The best shape of cluster for the Hubbard model on the decorated honeycomb lattice at n = 1

Spin-½ electrons move on an infinite two-dimensional lattice with sites A, B, C, D and E in each cell. Each cell's bonds, with the far end's cell offset in brackets, are A–C, B–C, B–D, B–E, D–A(1,0), E–A(0,1). Coordination numbers are 3 for A and B, and 2 for C, D and E.

  H = −Σ_bonds t T_ij + Σ_sites (U/2) q_i²,

with T_ij = Σ_σ (c†_iσ c_jσ + h.c.) and q_i = n_i − 1. Here t = 1 and U = 16. There is n = 1 electron per site, and e is the ground-state energy per site.

Which of these clusters of six sites gives the highest lower bound on e? Sites are named by position, so B10 is site B of cell (1,0).
  (a) A01 B01 C01 D01 E10 A11
  (b) B00 C00 D00 E00 A01 C01
  (c) A00 B00 C00 D00 E00 A01

Bounds are rounded outwards (lower ones down, upper ones up). Gaps come from the printed numbers.

Averaging a ground state over the lattice's symmetries keeps its energy and gives equivalent terms equal means. The equivalent sites are A ~ B and C ~ D ~ E. So if a cluster operator h has the same total coefficient, for each type of term, as one cell of H, then 5e = ⟨h⟩, which is at least the lowest level λ of h over all sectors of particle number and Sᶻ. Particle–hole symmetry makes a chemical potential unnecessary. A cluster's means refer to the lowest state of h, or to a mixture if there are several. A cell has six bonds, so with the sites numbered as listed, equal weights are:
cluster | bonds | shape | weight of a bond | of a site (A, C)
(a) | 13 23 24 46 56 | path | 6/5 | 2/3, 1
(b) | 12 13 14 45 56 | tree | 6/5 | 1, 3/4
(c) | 13 23 24 25 56 | tree | 6/5 | 2/3, 1

Upper bounds come from trial states. Uncorrelated sites, filled at random so as to minimize just the on-site terms, have energy 0. A Hartree–Fock state (local spins up to 0.49, a net spin of 0.10 per site) gives e ≤ −0.1491. Separate strips holding 17/18 of the bonds, in matrix-product states of bond dimension 120, give e ≤ −0.1798. A gap is the distance from a lower bound to −0.1798, relative to the energy 0.1798 gained over the uncorrelated sites.

N lists the particle numbers in one optimal mixture, with uncertified probabilities.
cluster | equal weights | optimized weights | gap | N | seconds
(a) | −0.3140 | −0.2535 | 41% | 6 | 0.4
(b) | −0.2758 | −0.2138 | 19% | 6 (0.999), others (0.001) | 0.3
(c) | −0.3124 | −0.2065 | 15% | 5 (0.013), 6 (0.974), 7 (0.013) | 0.3

Cluster (c) is best after optimization, while with equal weights (b) is best. Reweighting helps (c) most, by 0.1059.

The weights of (a) round to
  h = −0.77 T_13 − 1.76 T_23 − 2 T_24 − 1.24 T_46 − 0.23 T_56 − 0.06 q_1² + 13.03 q_2² + 3.03 q_6² + 10.36 q_3² + 13.61 q_4² + 0.03 q_5².
With 0, 1, 2, … electrons the lowest levels are about 40.00, 24.32, 11.60, 1.96, −1.229, −1.263, −1.267, −1.263, −1.229, 1.96, 11.60, 24.32, 40.00. The proved minimum gives e ≥ −1.2672/5 ≥ −0.2535.

The weights of (b) round to
  h = −2.21(T_12 + T_13)/2 − 2.42 T_14 − 1.3 T_45 − 0.07 T_56 + 15.56 q_1² + 0.44 q_5² + 1.95(q_2² + q_3²)/2 + 22.05 q_4².
The levels are about 40.00, 17.07, 1.53, 0.42, −0.50, −1.065, −1.069, −1.065, −0.50, 0.42, 1.53, 17.07, 40.00. The proved minimum gives e ≥ −1.0687/5 ≥ −0.2138.

For (c), h is the sum over rows of the coefficient times the average of the operators.
operators | equal share | mean at equal shares (uncertified) | optimized coefficient, rounded
T_ij, total −6:
  T_13, T_56 | 2/5 | 0.64 | −1.27
  T_23, T_25 | 2/5 | 0.33 | −3.63
  T_24 | 1/5 | 0.59 | −1.1
q_i² on A and B, total 16:
  q_1², q_6² | 2/3 | 0.03 | −0.12
  q_2² | 1/3 | 0.05 | 16.12
q_i² on C, D and E, total 24:
  q_3², q_5² | 2/3 | 0.04 | 23.4
  q_4² | 1/3 | 0.03 | 0.6
The levels are about 40.00, 22.64, 10.34, −0.37, −1.019, −1.033, −1.032, −1.033, −1.019, −0.37, 10.34, 22.64, 40.00. The proved minimum gives e ≥ −1.0332/5 ≥ −0.2067. A separate certificate, not shown, has less rounded coefficients, and its own minimum over all particle numbers gives −0.2065. Equal weights let ⟨T_13⟩ exceed ⟨T_23⟩ by 0.31, and the optimum brings both to about 0.34.

The gap 0.0267 of (c) splits among the terms of H by the difference of their uncertified means:
term | coefficient per site | mean in the bound | in the best trial state | part of the gap
T_ij | −1.2 | 0.34418 | 0.29496 | 0.0591
q_i² on A and B | 3.2 | 0.03314 | 0.02702 | −0.0196
q_i² on C, D and E | 4.8 | 0.02094 | 0.01826 | −0.0129
These approximate parts add up to 0.0266.

Two shapes can share H, each adding its own λ. Pairing (c) with (a) or (b) gains nothing at this precision.

Result: −0.2065 ≤ e ≤ −0.1798, a gap of 15%. The lower bound comes from the separate certificate for cluster (c). The best mean-field energy found, −0.1491, is too high by 0.0307 to 0.0574.

With U tripled, the optimized bounds become (a) −0.0859, (b) −0.0702 and (c) −0.0688, so the lead is unchanged.